Weighted clusters for the mixed-field Ising antiferromagnet on the bilayer breathing kagome lattice, J = (0.8, 0.6, 1), g = 3, h = 0.4

Spins 1/2 with Pauli matrices X, Y, Z sit on the infinite bilayer breathing kagome lattice. Its 2D cell has six sites (A1 to A6), and A2(1,−1) is A2 shifted by (1,−1) cells. Each cell's 15 bonds form three symmetry classes:
class 1, J₁ = 0.8: A1–A2, A1–A3, A2–A3, A4–A5, A4–A6, A5–A6 (in a layer, making triangles)
class 2, J₂ = 0.6: A1–A2(1,−1), A1–A3(0,−1), A2–A3(−1,0), A4–A5(0,−1), A4–A6(1,−1), A5–A6(1,0) (in a layer, making triangles)
class 3, J₃ = 1: A1–A4, A2–A6, A3–A5 (rungs, making dimers)
H = Σ J ZᵢZⱼ − h Σ Xᵢ − g Σ Zᵢ counts each bond once, with g = 3 and h = 0.4. Bound the ground-state energy per site, e.

Bounds are rounded outwards (lower ones down, upper ones up). Unless stated otherwise, gaps and percentages come from the printed numbers.

Let z₁, z₂, z₃ be the means of ⟨ZZ⟩ over each class, x that of ⟨X⟩ over the sites and m that of ⟨Z⟩ over the sites. Then e = 0.8 z₁ + 0.6 z₂ + 0.5 z₃ − 0.4 x − 3m. A site's X term anticommutes with its half of its bonds plus its Z term, of norm 4.9. Their squares add, so e ≥ −√(0.4² + 4.9²) ≥ −4.9163.

Any state bounds e from above. These repeat a unit along the given cell vectors, perhaps with commuting or disjoint gates on top, so that interval arithmetic can evaluate them on the infinite lattice.
optimized unit | repeated by | e ≤
six unentangled spins | (1,0) (0,1) | −1.6860
six spins with 15 commuting gates exp(−iθSᶻSᶻ), one a bond, in local axes | (1,0) (0,1) | −1.6876
one 12-site cluster | (1,0) (1,−2) | −1.6873
two 12-site clusters joined by eight 3-site gates | (2,0) (0,2) | −1.6878

For Anderson's cluster bound, spread one cell's total couplings, 4.8 for z₁, 3.6 for z₂, 3 for z₃, −2.4 for x and −18 for m, over the matching terms in a cluster, to make an operator W. Averaged over its symmetry copies, ⟨W⟩ = 6e in the ground state, so e ≥ λ/6 for its lowest eigenvalue λ. The weights can be tuned, and other terms added with weights that cancel over equivalent places, since neither changes that average. These are five of 35 clusters tried with tuned weights, each the best trade-off of bound and simplicity in its size range, except III, picked as a weaker contrast:
I, A1 with its five neighbours and two further sites: A1, A4, A2, A3, A3(0,−1), A2(1,−1), A5, A6
II, a square with two of its ten neighbours and four further sites: A1, A2, A6, A4, A3, A5, A1(0,1), A2(1,0), A4(0,1), A6(1,0)
III, a square with six of its ten neighbours: A1, A4, A5(0,−1), A3(0,−1), A2(1,−1), A6(1,−1), A2, A6, A2(0,−1), A6(0,−1)
IV, A1 with four of its five neighbours and six further sites: A1, A2, A3, A3(0,−1), A2(1,−1), A2(0,−1), A3(1,−1), A1(0,−1), A1(1,−1), A5(0,−1), A6(1,−1)
V, a class-2 triangle with its nine neighbours: A1, A3(0,−1), A2(1,−1), A4, A5(0,−1), A6(1,−1), A2, A3, A1(0,−1), A2(0,−1), A1(1,−1), A3(1,−1)

The table has certified lower bounds on e, with the number of free weights in brackets. The gap is from a row's best bound to the best trial state's energy, relative to that energy's magnitude, 1.6878.
cluster | sites | bonds by class | equal weights | tuned weights | added pair terms | added three-site terms | gap | seconds
I | 8 | 6+3+3 | −2.1964 | −1.7161 (13) | −1.7029 (45) | −1.7023 (171) | 0.86% | 14
II | 10 | 6+6+5 | −1.8793 | −1.7098 (8) | −1.7016 (32) | −1.7014 (124) | 0.81% | 42
III | 10 | 4+6+5 | −2.0050 | −1.7541 (7) | −1.7507 (24) | −1.7494 (84) | 3.6% | 32
IV | 11 | 9+4+2 | −2.3583 | −1.7073 (16) | −1.6963 (102) | not run | 0.50% | 21
V | 12 | 9+6+3 | −2.1560 | −1.7057 (6) | −1.6953 (16) | not run | 0.44% | 20
On V, tuned weights close 96% of the gap from −2.1560 and added pair terms 2.2%. The 8 sites of I beat the 10 of III by 0.0471.

Number the sites of V from 1 to 12. Each row's terms share its weight evenly.
for | terms | equal weight | mean in a ground state of that W | tuned weight
z₁ | 1–7, 1–8, 2–9, 2–10, 3–11, 3–12 | 3.2 | −0.312 | 3.8
z₁ | 7–8, 9–10, 11–12 | 1.6 | 0.931 | 1
z₂ | 1–2, 1–3, 2–3 | 1.8 | −0.330 | 3.6
z₂ | 4–5, 4–6, 5–6 | 1.8 | −0.300 | 0
z₃ | 1–4, 2–5, 3–6 | 3 | −0.935 | 3
x | 1, 2, 3 | −0.6 | 0.274 | −2.02
x | 4, 5, 6 | −0.6 | 0.173 | 0
x | 7, 8, 9, 10, 11, 12 | −1.2 | 0.225 | −0.38
m | 1, 2, 3 | −4.5 | −0.289 | −10.86
m | 4, 5, 6 | −4.5 | 0.347 | −2.89
m | 7, 8, 9, 10, 11, 12 | −9 | 0.965 | −4.25
Equal weights let m be −0.289 on site 1 but 0.965 on the equivalent site 7. Tuning gives these two terms the weights −3.6 and −0.71, and both means become 0.379 in a mixture of the tuned W's lowest states. With these rounded weights, interval Cholesky factorization proves W ≥ −10.2361, so e ≥ −1.7061. The table's −1.7057 comes from a separate certificate, with the weights tuned to seven decimals.

That optimum still tells apart operators that the lattice makes equivalent. Added terms equalize the sets (a), (b) and (c) in turn, each the best of up to four tried, using three of the ten further free weights.
set | added terms | mean just before its turn | weight
(a) | Y₁Y₇, Y₁Y₈, Y₃Y₁₂, Y₂Y₉, Y₂Y₁₀, Y₃Y₁₁ | 0.103 | −0.14
(a) | Y₇Y₈, Y₉Y₁₀, Y₁₁Y₁₂ | 0.571 | 0.14
(b) | X₄Z₇, X₄Z₈, X₅Z₉, X₅Z₁₀, X₆Z₁₁, X₆Z₁₂ | 0.034 | −0.13
(b) | Z₄X₇, Z₄X₈, Z₅X₉, Z₅X₁₀, Z₆X₁₁, Z₆X₁₂ | 0.251 | 0.13
(c) | X₁Z₄, X₂Z₅, X₃Z₆ | 0.264 | −0.22
(c) | Z₁X₄, Z₂X₅, Z₃X₆ | 0.320 | 0.22
The eleven earlier weights are now 3.36, 1.44, 3.55, 0.05, 3, −1.5, −0.22, −0.68, −10.5, −2.98, −4.52. With this rounding, W ≥ −10.1749, so e ≥ −1.6959, a gain of 0.0102. With unrounded weights, the three steps bring 49%, 41% and 10% of the gain. The table's −1.6953 comes from a separate certificate, with all 16 free weights tuned to seven decimals.

The best lower bound is the table's entry for V with added pair terms, whose certificate isn't printed. So −1.6953 ≤ e ≤ −1.6878.
uncertified mean | optimum of cluster V | best trial state | difference × coefficient in e
z₁ | −0.2181 | −0.2489 | −0.0246
z₂ | −0.2139 | −0.2468 | −0.0197
z₃ | −0.2350 | −0.2605 | −0.0128
x | 0.3465 | 0.2806 | 0.0264
m | 0.3788 | 0.3661 | 0.0381
The last column adds up to 0.0074, which differs from cluster V's gap of 0.0075 owing to rounding.

Retuning cluster IV, without added terms, at other values of g gives these bounds, beside some of its uncertified means:
g | e ≥ | m
0 | −1.0613 | 0.0001
1 | −1.1268 | 0.15
2 | −1.3700 | 0.31
4 | −2.2657 | 0.79
5 | −3.1624 | 0.96
7 | −5.1249 | 0.99
Used as a trial state at another g, the original ground state has energy e + (−m)(g − 3), which can't be below that row's bound. Since e ≤ −1.6878, g = 4 gives m ≤ (−2.2657 + 1.6878)/(−1) ≤ 0.578 and g = 2 gives m ≥ (−1.3700 + 1.6878)/1 ≥ 0.317.